Ising model on the trellis lattice: how to share the energy among clusters

The infinite trellis lattice has sites (0,0), (0,1), repeated with periods (2,0) and (1,2), with metric R² = x² + 3y². Each site has a spin σ = ±1, and H = Σ J σᵢσⱼ − Σ h σᵢ, counting each pair once, with couplings labelled by symmetry class.

class | R² | example | pairs per site
1 | 3 | (0,0) to (0,1) | 1/2
2 | 4 | (1,−1) to (0,0) | 1
2′ | 4 | (0,0) to (2,0) | 1
3 | 7 | (0,0) to (2,1) | 1

Bound the ground-state energy per site, E₀, for (J₁, J₂, J₂′, J₃, h) = (12, 10, 5, −6, 28), (10, 5, 8, −2, 22) and (12, 13, 8, 12, 53).

With spatial averages M = ⟨σ⟩ and C = ⟨σᵢσⱼ⟩, the energy per site is E = (1/2)J₁C₁ + J₂C₂ + J₂′C₂′ + J₃C₃ − hM. If a cluster's energy ε averages to E over its symmetry images, then E₀ ≥ min ε. Equal shares divide each coefficient by the number of such terms in the cluster. Optimized shares, from a linear program, move weight between terms that are congruent under the lattice's symmetries. Consistent marginals also allow differences of congruent products that are not in H, which average to zero too. Every bound is checked exactly on all states. The clusters need not be nested, and a site's letter also stands for its value.

sites | cluster | terms in M, C₁, C₂, C₂′, C₃ | states up to symmetry
6 | a (1,−1), b (0,0), c (2,0), d (0,1), e (2,1), f (1,2) | 6, 2, 4, 2, 2 | 24
7 | a (0,0), b (2,0), c (0,1), d (2,1), e (−1,2), f (1,2), g (3,2) | 7, 2, 4, 4, 2 | 72
10 | a (−1,−1), b (1,−1), c (−2,0), d (0,0), e (2,0), f (−2,1), g (0,1), k (2,1), l (−1,2), m (1,2) | 10, 3, 8, 6, 4 | 288
12 | a (1,−2), b (−1,−1), c (1,−1), d (3,−1), e (0,0), f (2,0), g (0,1), k (2,1), l (−1,2), m (1,2), o (3,2), p (1,3) | 12, 4, 8, 6, 6 | 1120

The 6-site cluster can be checked by hand. The table below lists its states up to symmetry, with their sums of the terms in M, C₁, C₂, C₂′, C₃, and their energies.
For (12, 10, 5, −6, 28), equal shares for (M, C₁, C₂, C₂′, C₃) are (−14/3, 3, 5/2, 5/2, −3), which gives ε₁ ≥ −79/3. Adding 2(a + f) − (b + c + d + e), which averages to 0, gives ε₁′ ≥ −67/3.
For (10, 5, 8, −2, 22), equal shares are (−11/3, 5/2, 5/4, 4, −1), which gives ε₂ ≥ −67/3. Adding (7/2)(a + f) − (7/4)(b + c + d + e), which averages to 0, gives ε₂′ ≥ −46/3.
For (12, 13, 8, 12, 53), equal shares are (−53/6, 3, 13/4, 4, 6), which gives ε₃ ≥ −95/3. Adding (5/2)(a + f) − (5/4)(b + c + d + e), which averages to 0, gives ε₃′ ≥ −80/3.

abcdef | sums of its terms | 6ε₁ | 3ε₁′ | 12ε₂ | 3ε₂′ | 12ε₃ | 3ε₃′
++++++ | 6, 2, 4, 2, 2 | −78 | −39 | −72 | −18 | −168 | −42
+++++− | 4, 2, 0, 2, 2 | −82 | −53 | −44 | −32 | −112 | −43
++++−+ | 4, 0, 2, 0, 0 | −82 | −35 | −146 | −26 | −346 | −79
++++−− | 2, 0, 2, 0, 0 | −26 | −19 | −58 | −25 | −134 | −41
+++−−+ | 2, −2, 0, 2, −2 | −26 | −1 | −28 | 14 | −332 | −68
+++−−− | 0, −2, 4, 2, −2 | 90 | 45 | 120 | 30 | 36 | 9
++−++− | 2, 0, −2, 0, 0 | −86 | −49 | −118 | −40 | −290 | −80
++−+−+ | 2, 2, 0, −2, −2 | −14 | 5 | −100 | −4 | −380 | −80
++−+−− | 0, 2, 0, −2, −2 | 42 | 21 | −12 | −3 | −168 | −42
++−−++ | 2, −2, 0, −2, 2 | −158 | −67 | −268 | −46 | −236 | −44
++−−+− | 0, −2, 0, −2, 2 | −102 | −51 | −180 | −45 | −24 | −6
++−−−+ | 0, 0, −2, 0, 0 | −30 | 3 | −30 | 24 | −78 | 3
++−−−− | −2, 0, 2, 0, 0 | 86 | 49 | 118 | 40 | 290 | 80
+−−++− | 0, −2, −4, 2, −2 | −30 | −15 | 0 | 0 | −276 | −69
+−−+−− | −2, 0, −2, 0, 0 | 26 | 19 | 58 | 25 | 134 | 41
+−−−−+ | −2, 2, −4, 2, 2 | 26 | 37 | 160 | 82 | 368 | 122
+−−−−− | −4, 2, 0, 2, 2 | 142 | 83 | 308 | 98 | 736 | 199
−++++− | 2, 2, −4, 2, 2 | −86 | −67 | −16 | −46 | −56 | −44
−+++−− | 0, 0, −2, 0, 0 | −30 | −33 | −30 | −39 | −78 | −42
−++−−− | −2, −2, 0, 2, −2 | 86 | 31 | 148 | 16 | 92 | 8
−+−+−− | −2, 2, 0, −2, −2 | 98 | 37 | 76 | −2 | 44 | −4
−+−−+− | −2, −2, 0, −2, 2 | −46 | −35 | −92 | −44 | 188 | 32
−+−−−− | −4, 0, 2, 0, 0 | 142 | 65 | 206 | 41 | 502 | 118
−−−−−− | −6, 2, 4, 2, 2 | 258 | 129 | 456 | 114 | 1104 | 276

For (12, 10, 5, −6, 28), take σ = −1 only at (0,0), (2,1), with periods (4,0), (2,4) (8-site cell). Its moments (M, C₁, C₂, C₂′, C₃) are (1/2, 0, 0, 0, 1), so E₀ ≤ −20. The table gives a lowest state of each cluster under equal shares, and its lower bounds. Gaps, in brackets, are relative to the ordering energy (a uniformly random configuration’s energy minus this one’s), 20. An entry “same” repeats the bound to its left.

sites | lowest state | equal | optimized | marginals
6 | ++−−++ | −79/3 (32%) | −67/3 (12%) | same
7 | +−−++++ | −24 (20%) | −67/3 (12%) | −20
10 | +++−+−+−++ | −373/15 (24%) | −20 | same
12 | ++−++++++−++ | −79/3 (32%) | −20 | same

So E₀ = −20. On 6 sites equal shares pick ++−−++, which, averaged over the cluster's symmetries, gives ⟨b⟩ = 0 but ⟨a⟩ = 1, although these are congruent. On 7 sites optimized shares still allow +++++−+ (1/3) and +−−+++− (2/3), which give ⟨af⟩ = −1/3 but ⟨ae⟩ = 1.

For (10, 5, 8, −2, 22), take σ = −1 only where 2x − y ≡ 0, 3 mod 8 (4-site cell). Its moments are (0, −1, 0, −1, 1), so E₀ ≤ −15. Gaps, in brackets, are relative to the ordering energy, 15.

sites | lowest state | equal | optimized | marginals
6 | ++−−++ | −67/3 (49%) | −46/3 (2.2%) | same
7 | +−−++−+ | −127/7 (21%) | −46/3 (2.2%) | −15
10 | +++−+−+−++ | −277/15 (23%) | −15 | same
12 | ++−++−−++−++ | −67/3 (49%) | −15 | same

So E₀ = −15.

For (12, 13, 8, 12, 53), take σ = −1 only where 2x − y ≡ 3 mod 8 (4-site cell). Its moments are (1/2, 0, 0, 0, 0), so E₀ ≤ −53/2. Gaps, in brackets, are relative to the ordering energy, 53/2.

sites | lowest state | equal | optimized | marginals
6 | ++−+−+ | −95/3 (19%) | −80/3 (0.63%) | same
7 | ++−−+++ | −320/7 (73%) | −80/3 (0.63%) | −53/2
10 | +++−++−+++ | −607/15 (53%) | −133/5 (0.38%) | −53/2
12 | ++−+++−−+++− | −63/2 (19%) | −133/5 (0.38%) | −53/2

So E₀ = −53/2.

The linear programs for the two largest clusters took 0.1 s on 10 sites and 0.5 s on 12 sites.